The best shape of cluster for the two-orbital Kanamori model on the strained honeycomb lattice at n = 5/3

Spin-½ electrons move on an infinite two-dimensional lattice with sites A and B in each cell. Each site i also has a second orbital, labelled i′. Each cell's bonds, with the far end's cell offset in brackets, are of two types:
  α (zigzag chains): B–A(1,0), B–A(0,1), with t = 1, t′ = 0.2
  β (between chains): A–B, with t = 0.7, t′ = 0.14
Each site has three bonds.

  H = Σ_bonds [−t T_ij − t′ T_i′j′] + Σ_sites [U d_i + U₂ d_i′ + U′ n_i n_i′ − J_H(2 S_i·S_i′ + (1/2) n_i n_i′ − P_ii′)],

with T_ij = Σ_σ (c†_iσ c_jσ + h.c.), n_i = n_i↑ + n_i↓, d_i = n_i↑ n_i↓, S_i the spin at i and P_ij = c†_i↑ c†_i↓ c_j↓ c_j↑ + h.c. Here U = 4, U₂ = 4, U′ = 3.2 and J_H = 0.4. There are n = 5/3 electrons per site, or 10/3 per cell, and e is the ground-state energy per site.

Which of these clusters of four sites gives the highest lower bound on e? Sites are named by position, so B10 is site B of cell (1,0).
  (a) A00 B00 A01 B01
  (b) A01 B01 B10 A11
  (c) B00 A01 B01 A11
  (d) A00 B00 A01 A10

Bounds are rounded outwards (lower ones down, upper ones up). Gaps come from the printed numbers.

Averaging a ground state over the lattice's symmetries keeps its energy and gives equivalent terms equal means. All sites are equivalent. So if a cluster operator h has the same total coefficient, for each type of term, as one cell of H − μ Σ (n_i + n_i′), then 2e − (10/3)μ = ⟨h⟩, which is at least the lowest level λ of h over all sectors of particle number and Sᶻ. Each bound has its own best μ, and a cluster's means refer to a mixture of the lowest states of h with the right density. A cell has two α bonds and one β bond, so with the sites numbered as listed, equal weights are:
cluster | bonds | shape | weight of a bond (α, β) | of a site
(a) | α 23, β 12 34 | path | 2, 1/2 | 1/2
(b) | α 24 34, β 12 | path | 1, 1 | 1/2
(c) | α 12 34, β 23 | path | 1, 1 | 1/2
(d) | α 23 24, β 12 | star | 1, 1 | 1/2

Upper bounds come from trial states. Uncorrelated sites, filled at random so as to minimize just the on-site terms, have energy 28/15. A Hartree–Fock state in a tripled cell (local spins up to 0.50 per orbital, a net spin of 0.17 per site, orbital occupations that differ by up to 0.21 on equivalent sites) gives e ≤ 1.1244. Separate strips holding 5/6 of the bonds, in matrix-product states of bond dimension 120, give e ≤ 1.0722. A gap is the distance from a lower bound to 1.0722, relative to the energy 28/15 − 1.0722 ≈ 0.7945 gained over the uncorrelated sites.

Each bound is at its best μ. N lists the particle numbers in one optimal mixture, with uncertified probabilities.
cluster | equal weights | optimized weights | gap | N | seconds
(a) | 0.0168 | 0.3080 | 96% | 6 (0.33), 7 (0.67) | 10
(b) | 0.4410 | 0.5269 | 69% | 6 (0.33), 7 (0.67) | 27
(c) | 0.3169 | 0.3223 | 94% | 6 (0.33), 7 (0.67) | 7
(d) | 0.5825 | 0.7032 | 46% | 6 (0.33), 7 (0.67) | 14

Cluster (d) is best either way. Reweighting helps (a) most, by 0.2912.

The weights of (a), at μ = 3.37, round to
  h = −2 T_23 − 0.4 T_2′3′ − 0.7(T_12 + T_34)/2 − 0.14(T_1′2′ + T_3′4′)/2 + 0.02(P_11′ + P_44′)/2 + 0.78(P_22′ + P_33′)/2 − 0.08(S_1·S_1′ + S_4·S_4′)/2 − 1.52(S_2·S_2′ + S_3·S_3′)/2 + 0.24(d_1 + d_4)/2 + 7.76(d_2 + d_3)/2 + 0.37(d_1′ + d_4′)/2 + 7.63(d_2′ + d_3′)/2 + 0.24(n_1 n_1′ + n_4 n_4′)/2 + 5.76(n_2 n_2′ + n_3 n_3′)/2 − 0.21(n_1 + n_4)/2 − 6.53(n_2 + n_3)/2 − 0.26(n_1′ + n_4′)/2 − 6.48(n_2′ + n_3′)/2.
With 0, 1, 2, … electrons the lowest levels are about 0.00, −5.29, −9.11, −10.27, −10.45, −10.568, −10.617, −10.617, −10.55, −10.37, −10.14, −9.84, −9.49, −6.48, −2.26, 4.65, 13.04. The proved minimum gives e ≥ [−10.6174 + 3.37 × 10/3]/2 ≥ 0.3079. A separate certificate, not shown, has less rounded coefficients, and its own minimum over all particle numbers gives 0.3080.

The weights of (b), at μ = 3.3, round to
  h = −1.31 T_24 − 0.69 T_34 − 0.24 T_2′4′ − 0.16 T_3′4′ − 0.7 T_12 − 0.14 T_1′2′ + 0.07 P_11′ + 0.32 P_22′ + 0.08 P_33′ + 0.33 P_44′ − 0.18 S_1·S_1′ − 0.62 S_2·S_2′ − 0.2 S_3·S_3′ − 0.6 S_4·S_4′ + 0.7 d_1 + 3.31 d_2 + 0.69 d_3 + 3.3 d_4 + 0.83 d_1′ + 3.01 d_2′ + 0.97 d_3′ + 3.19 d_4′ + 0.58 n_1 n_1′ + 2.41 n_2 n_2′ + 0.59 n_3 n_3′ + 2.42 n_4 n_4′ − 0.47 n_1 − 2.82 n_2 − 0.48 n_3 − 2.83 n_4 − 0.62 n_1′ − 2.65 n_2′ − 0.65 n_3′ − 2.68 n_4′.
The levels are about 0.00, −4.26, −7.45, −8.52, −9.21, −9.72, −9.947, −9.946, −9.79, −8.95, −7.93, −6.47, −4.85, −2.21, 1.31, 6.89, 13.60. The proved minimum gives e ≥ [−9.9470 + 3.3 × 10/3]/2 = 0.5265. A separate certificate with less rounded coefficients gives 0.5269.

For (d), at μ = 3.28, h is the sum over rows of the coefficient times the average of the operators.
operators | equal share | mean at equal shares (uncertified) | optimized coefficient, rounded
d_i, total 8:
  d_1 | 1/4 | 0.03 | 0.37
  d_2 | 1/4 | 0.17 | 5.13
  d_3, d_4 | 1/2 | 0.03 | 2.5
d_i′, total 8:
  d_1′ | 1/4 | 0.004 | 0.53
  d_2′ | 1/4 | 0.03 | 4.81
  d_3′, d_4′ | 1/2 | 0.03 | 2.66
n_i n_i′, total 6:
  n_1 n_1′ | 1/4 | 0.82 | 0.26
  n_2 n_2′ | 1/4 | 0.65 | 4.17
  n_3 n_3′, n_4 n_4′ | 1/2 | 0.55 | 1.57
S_i·S_i′, total −1.6:
  S_1·S_1′ | 1/4 | 0.19 | 0
  S_2·S_2′ | 1/4 | 0.03 | −1.23
  S_3·S_3′, S_4·S_4′ | 1/2 | 0.06 | −0.37
P_ii′, total 0.8:
  P_11′ | 1/4 | −0.001 | 0.08
  P_22′ | 1/4 | −0.01 | 0.38
  P_33′, P_44′ | 1/2 | −0.01 | 0.34
n_i, total −6.56:
  n_1 | 1/4 | 0.90 | −0.3
  n_2 | 1/4 | 0.91 | −4.32
  n_3, n_4 | 1/2 | 0.59 | −1.94
n_i′, total −6.56:
  n_1′ | 1/4 | 0.92 | −0.31
  n_2′ | 1/4 | 0.78 | −4.5
  n_3′, n_4′ | 1/2 | 0.98 | −1.75
The terms that leave no choice add −2(T_23 + T_24)/2 − 0.4(T_2′3′ + T_2′4′)/2 − 0.7 T_12 − 0.14 T_1′2′.
The levels are about 0.00, −4.93, −7.34, −8.44, −9.08, −9.37, −9.525, −9.529, −9.47, −9.04, −8.32, −7.33, −5.72, −3.82, −0.92, 4.29, 13.76. The proved minimum gives e ≥ [−9.5294 + 3.28 × 10/3]/2 ≥ 0.7019. A separate certificate with less rounded coefficients gives 0.7032. Equal weights let ⟨n_2⟩ exceed ⟨n_3⟩ by 0.32, and the optimum brings both to about 0.73.

The gap 0.3690 of (d) splits among the terms of H by the difference of their uncertified means:
term | coefficient per site | mean in the bound | in the best trial state | part of the gap
T_ij on α bonds | −1 | 1.0782 | 0.9220 | 0.1562
T_i′j′ on α bonds | −0.2 | 0.5599 | 0.2535 | 0.0613
T_ij on β bonds | −0.35 | 0.8061 | 0.3591 | 0.1565
T_i′j′ on β bonds | −0.07 | 0.4376 | 0.2616 | 0.0123
d_i | 4 | 0.0681 | 0.0954 | 0.1092
d_i′ | 4 | 0.0208 | 0.0056 | −0.0608
n_i n_i′ | 3 | 0.6375 | 0.6192 | −0.0549
S_i·S_i′ | −0.8 | 0.0730 | 0.0827 | −0.0078
P_ii′ | 0.4 | −0.0084 | −0.0161 | −0.0031
These approximate parts add up to 0.3689.

Two shapes can share H, each adding its own λ. Pairing (d) with (b) gains nothing at this precision. No other pair was tried.

Result: 0.7032 ≤ e ≤ 1.0722, a gap of 46%. The lower bound comes from the separate certificate for cluster (d). The best mean-field energy found, 1.1244, is too high by 0.0522 to 0.4212.

With U, U₂, U′ and J_H set to zero, the optimized bounds become (a) −2.4555, (b) −2.2279, (c) −2.4440 and (d) −1.8788, so the lead is unchanged.